Is there a gap in a four-state chain with the moves 01 ↔ 10 and 03 ↔ 12?

Each site of an infinite chain has the states |0⟩, |1⟩, |2⟩, |3⟩, and H = Σhᵢ, where hᵢ acts on 2 consecutive sites as P₁ + P₂ + P₃, with orthogonal projectors on
P₁: |01⟩ − |10⟩
P₂: 3|03⟩ − |12⟩
P₃: the span of |02⟩, |31⟩, |33⟩
Bound Δ, the infimum of the positive spectrum over all finite defects and domain walls between zero-energy states.

All bounds are rounded outwards (lower ones down, upper ones up).

The moves conserve the counts N(1) − N(2) and N(1) + N(3). Up to period 3, the repeating patterns on which no term acts are 0, 1, 2, 23, 132 and 223.

On 3 sites, h₁+h₂ splits the strings on which it acts into connected classes:
001 010 100 (and 1 more with this spectrum): [[1,−1,0], [−1,2,−1], [0,−1,1]]/2, eigenvalues 0, 1/2, 3/2
002 (and 14 more with this spectrum): 1
003 012 102: [[9,−3,0], [−3,6,−5], [0,−5,15]]/10, characteristic polynomial (x − 1)(20x² − 40x + 9), eigenvalues (10 − √55)/10, 1, (10 + √55)/10
013 103 112: [[5,−5,0], [−5,14,−3], [0,−3,1]]/10, characteristic polynomial x(20x² − 40x + 11), eigenvalues 0, (10 − 3√5)/10, (10 + 3√5)/10
030 120 (and 3 more with this spectrum): [[9,−3], [−3,1]]/10, eigenvalues 0, 1
031 121 (and 1 more with this spectrum): [[19,−3], [−3,1]]/10, characteristic polynomial 10x² − 20x + 1, eigenvalues (10 − 3√10)/10, (10 + 3√10)/10
301 310: [[1,−1], [−1,3]]/2, characteristic polynomial 2x² − 4x + 1, eigenvalues (2 − √2)/2, (2 + √2)/2
303 312: [[9,−3], [−3,11]]/10, characteristic polynomial 10x² − 20x + 9, eigenvalues (10 − √10)/10, (10 + √10)/10
331 (and 1 more with this spectrum): 2

Lower bounds. Let εₘ be the least nonzero level of m consecutive terms with open ends. Terms more than 1 apart commute, so their products are ≥ 0, and ‖h‖ ≤ 1. Squaring the block and adding its translates, as Knabe did, then gives Δ ≥ (mεₘ − 1)/(m − 1), which no length below makes positive. A semidefinite program also looks for a γ for which H² − γH splits into positive m-term pieces and positive distant products, so Δ ≥ γ.
m | largest matrix | εₘ ≥ | in the class of | unknowns in the program | γ | seconds
2 | 3 | 0.0513 | 031 | 5 | fails (≈ −0.56) | 0.02
3 | 6 | 0.0286 | 0301 | 48 | fails (≈ −0.060) | 0.06
4 | 10 | 0.0186 | 03001 | 308 | fails (≈ −0.015) | 0.2
5 | 20 | 0.0135 | 030001 | – | not run | 0.3

Upper bounds. H maps a finite defect in such patterns only to other shapes and positions of it, and any positive level among these is at least Δ (z is the Bloch phase per step, tried at ±1). A search of hundreds of defects for low levels gave these examples:
- …000 222… cannot move. On it H = 1.
- …111 31 222… and …111 303 222… form a closed class, which stays in place. On it 10H = [[11,−3], [−3,9]]. Here the lowest level is (10 − √10)/10 ≤ 0.6838.
- …000 1 000… only hops, in steps of 1. On it 2H = 2 − z − z⁻¹. Its rank is 0 at z = 1 but 1 at z = −1. So a band rises continuously from zero, as about 0.50 times the squared change in wave number.

Hence Δ = 0, and no block of any length could give a positive bound.